Weighted clusters for the spin-1/2 ring-exchange model on a bond-depleted body-centred cubic lattice, J = (1, 0.4, 0.2), K = 0.3

Spins 1/2 sit on an infinite body-centred cubic lattice with 1/3 of its bonds removed. Its 3D cell has six sites (A1 to A4, B1, B2), and A2(1,1,0) is A2 shifted by (1,1,0) cells. Each cell's 16 bonds form three symmetry classes:
class 1, J₁ = 1: A1–A2, A1–A2(1,1,0), A3–A4, A3–A4(1,−1,0) (making chains)
class 2, J₂ = 0.4: A1–B1, A1–B1(1,1,0), A2–B2, A2–B2(1,1,0), A3–B1, A3–B1(1,−1,0), A4–B2(1,0,1), A4–B2(0,1,1) (making sheets)
class 3, J₃ = 0.2: A1–A2(1,0,0), A1–A2(0,1,0), A3–A4(1,0,0), A3–A4(0,−1,0) (making chains)
H = Σ J Sᵢ·Sⱼ + K Σ R counts each bond once, with K = 0.3 and ħ = 1. Each cell has a term R on the rings A1–A2(0,1,0)–A1(0,1,0)–A2(1,1,0), A1–A2(1,0,0)–A1(1,0,0)–A2(1,1,0), A3–A4–A3(0,1,0)–A4(1,0,0) and A3–A4(1,−1,0)–A3(1,0,0)–A4(1,0,0). It is the cyclic permutation of the four spins plus its inverse. Bound the ground-state energy per site, e.

Bounds are rounded outwards (lower ones down, upper ones up). Unless stated otherwise, gaps and percentages come from the printed numbers.

Let c₁, c₂, c₃ be the means of ⟨S·S⟩ over each class and r that of ⟨R⟩ over the rings. Then e = (2/3)c₁ + (8/15)c₂ + (2/15)c₃ + 0.2 r. One bond has S·S = −3/4, 1/4 at total spin 0, 1, with levels −0.75, 0.25 in class 1; −0.3, 0.1 in class 2; −0.15, 0.05 in class 3. R lies between −2 and 2. Term by term, e ≥ −(2/3) × 0.75 − (4/3) × 0.3 − (2/3) × 0.15 − (2/3) × 0.6 = −1.4000.

Any state bounds e from above. These repeat a unit along the given cell vectors, perhaps with commuting or disjoint gates on top, so that interval arithmetic can evaluate them on the infinite lattice.
optimized unit | repeated by | e ≤
six unentangled spins | (1,0,0) (0,1,0) (0,0,1) | −0.3333
one 14-site and one 10-site cluster | (2,1,0) (1,0,1) (0,2,0) | −0.4036
two 12-site clusters joined by six 4-site gates | (2,0,0) (1,−2,0) (0,0,1) | −0.4139

For Anderson's cluster bound, spread one cell's total couplings, 4 for c₁, 3.2 for c₂, 0.8 for c₃ and 1.2 for r, over the matching terms in a cluster, to make an operator W. Averaged over its symmetry copies, ⟨W⟩ = 6e in the ground state, so e ≥ λ/6 for its lowest eigenvalue λ. The weights can be tuned, and other terms added with weights that cancel over equivalent places, since neither changes that average. These are six of 41 clusters tried with tuned weights, each the best trade-off of bound and simplicity in its size range, except V, picked as a weaker contrast:
I, a hexagon with one of its 19 neighbours: A1, A2, A1(−1,0,0), B1(0,1,0), A1(0,1,0), A2(1,1,0), A2(0,1,0)
II, a hexagon with three of its 19 neighbours: A1, A2, A1(−1,0,0), B1(0,1,0), A1(0,1,0), A2(1,1,0), A2(0,1,0), B1, B1(1,1,0)
III, A1 with its six neighbours and four further sites: A1, A2, A2(1,1,0), A2(1,0,0), A2(0,1,0), B1, B1(1,1,0), A1(1,0,0), A1(−1,0,0), A1(0,1,0), A1(0,−1,0)
IV, A1 with its six neighbours and six further sites: A1, A2, A2(1,1,0), A2(1,0,0), A2(0,1,0), B1, B1(1,1,0), B2(1,1,0), A1(−1,0,0), A1(0,−1,0), A1(1,0,0), A1(0,1,0), A1(1,1,0)
V, a square with six of its 14 neighbours and three further sites: A1, A2, A1(−1,−1,0), B1, A1(−1,0,0), A1(0,−1,0), A2(1,0,0), A2(−1,0,0), A2(0,1,0), A2(0,−1,0), B2(1,0,0), B2(0,1,0), A4(0,0,−1)
VI, A1 with its six neighbours and nine further sites: A1, A2, A2(1,1,0), B2(1,1,0), A2(1,0,0), A2(0,1,0), B1, B1(1,1,0), A1(1,1,0), A1(−1,−1,0), A1(1,0,0), A1(−1,0,0), A1(0,1,0), A1(0,−1,0), B1(1,0,0), B1(0,1,0)

The table has certified lower bounds on e, with the number of free weights in brackets. The gap is from a row's best bound to the best trial state's energy, relative to 0.4639, that state's depth below the infinite-temperature energy 0.05.
cluster | sites | bonds by class | equal weights | tuned weights | added pair terms | added four-site terms | gap | seconds
I | 7 | 4+2+3 | −0.6842 | −0.6727 (2) | −0.6716 (4) | −0.6667 (12) | 54% | <0.1
II | 9 | 4+4+3 | −0.6347 | −0.6217 (3) | −0.6150 (8) | −0.6080 (34) | 42% | 0.2
III | 11 | 6+2+6 | −0.6687 | −0.5455 (2) | −0.5410 (5) | −0.5312 (21) | 25% | 0.6
IV | 13 | 7+5+6 | −0.6420 | −0.5415 (11) | −0.5345 (33) | not run | 26% | 3
V | 13 | 6+8+6 | −0.6325 | −0.6071 (4) | −0.6019 (10) | not run | 41% | 0.8
VI | 16 | 8+10+6 | −0.6294 | −0.5395 (6) | −0.5270 (21) | not run | 24% | 21
On VI, tuned weights close 42% of the gap from −0.6294 and added pair terms 5.8%. The 11 sites of III beat the 13 of V by 0.0707.

Number the sites of IV from 1 to 13. Each row's terms share its weight evenly.
for | terms | equal weight | mean in a ground state of that W | tuned weight
c₁ | 1–2 | 4/7 | −0.059 | 1.62
c₁ | 1–3 | 4/7 | −0.085 | 1.64
c₁ | 3–13 | 4/7 | −0.217 | 0.14
c₁ | 4–10, 5–9 | 8/7 | −0.456 | 0.32
c₁ | 4–11, 5–12 | 8/7 | −0.436 | 0.28
c₂ | 1–6 | 0.64 | −0.534 | 1.45
c₂ | 1–7 | 0.64 | −0.200 | 1.44
c₂ | 2–8 | 0.64 | −0.423 | 0.14
c₂ | 3–8 | 0.64 | −0.378 | 0.19
c₂ | 7–13 | 0.64 | −0.645 | −0.02
c₃ | 1–4, 1–5 | 4/15 | −0.025 | 0.8
c₃ | 2–9, 2–10 | 4/15 | −0.238 | 0
c₃ | 3–11, 3–12 | 4/15 | −0.227 | 0
r | 9–2–1–5, 10–2–1–4 | 0.6 | −0.948 | 0.58
r | 1–4–11–3, 1–5–12–3 | 0.6 | −0.887 | 0.62
Equal weights let c₁ be −0.456 on 4–10 but −0.059 on the equivalent 1–2. Tuning gives these two terms the weights 0.16 and 1.6, and both means become −0.296 in a mixture of the tuned W's lowest states. For total Sᶻ = 1/2, 3/2, 5/2, 7/2, 9/2, W's lowest levels are −3.2486, −3.2285, −3.1759, −3.0924, −2.9841, and no other sector goes below the least of them. With these rounded weights, interval Cholesky factorization proves W ≥ −3.2487, so e ≥ −0.5415.

That optimum still tells apart operators that the lattice makes equivalent. Added terms equalize the sets (a), (b) and (c) in turn, each the best of up to four tried, using eight of the 22 further free weights.
set | added terms | mean just before its turn | weight
(a) | S·S on 1–13 | 0.159 | 0.315
(a) | S·S on 2–3 | 0.085 | −0.176
(a) | S·S on 9–12, 10–11 | 0.036 | −0.139
(b) | S·S on 1–9, 1–10 | 0.076 | 0.146
(b) | S·S on 1–11, 1–12 | 0.077 | 0.033
(b) | S·S on 2–4, 2–5 | 0.032 | −0.275
(b) | S·S on 3–4, 3–5 | 0.044 | 0.015
(b) | S·S on 11–13, 12–13 | 0.069 | 0.081
(c) | S·S on 2–11, 2–12 | −0.184 | −0.131
(c) | S·S on 3–9, 3–10 | −0.150 | 0.059
(c) | S·S on 4–13, 5–13 | −0.098 | 0.072
The 15 earlier weights are now 1.589, 1.691, 0.163, 0.303, 0.254, 1.426, 1.474, 0.054, 0.156, 0.09, 0.964, −0.156, −0.008, 0.596, 0.604. With this rounding, W ≥ −3.2168, so e ≥ −0.5362, a gain of 0.0053. With unrounded weights, the three steps bring 59.5%, 25.9% and 14.6% of the gain. The table's −0.5345 comes from a separate certificate, with all 33 free weights tuned to seven decimals.

The best lower bound is the table's entry for VI with added pair terms, whose certificate isn't printed. So −0.5270 ≤ e ≤ −0.4139, which is 0.0806 to 0.1937 below the unentangled state's −0.3333.
uncertified mean | optimum of cluster VI | best trial state | difference × coefficient in e
c₁ | −0.3023 | −0.3649 | −0.0417
c₂ | −0.2855 | −0.2670 | 0.0099
c₃ | −0.1122 | −0.1339 | −0.0029
r | −0.7908 | −0.0522 | 0.1477
The last column adds up to 0.1130, which differs from cluster VI's gap of 0.1131 owing to rounding.

Retuning cluster IV, without added terms, at other values of K gives these bounds, beside its uncertified means:
K | e ≥ | c₁ | c₂ | c₃ | r
−0.3 | −0.5542 | −0.38 | −0.26 | −0.20 | 0.68
−0.1 | −0.4863 | −0.40 | −0.33 | −0.20 | 0.32
0.1 | −0.4732 | −0.37 | −0.35 | −0.19 | −0.16
0.5 | −0.6812 | −0.23 | −0.24 | −0.08 | −1.18
0.7 | −0.8463 | −0.20 | −0.18 | −0.09 | −1.29
1.1 | −1.2054 | −0.17 | −0.12 | −0.11 | −1.38
Used as a trial state at another K, the original ground state has energy e + ((2/3)r)(K − 0.3), which can't be below that row's bound. Since e ≤ −0.4139, K = 1.1 gives r ≥ (−1.2054 + 0.4139)/(8/15) ≥ −1.485 and K = −0.1 gives r ≤ (−0.4863 + 0.4139)/(−4/15) ≤ 0.272.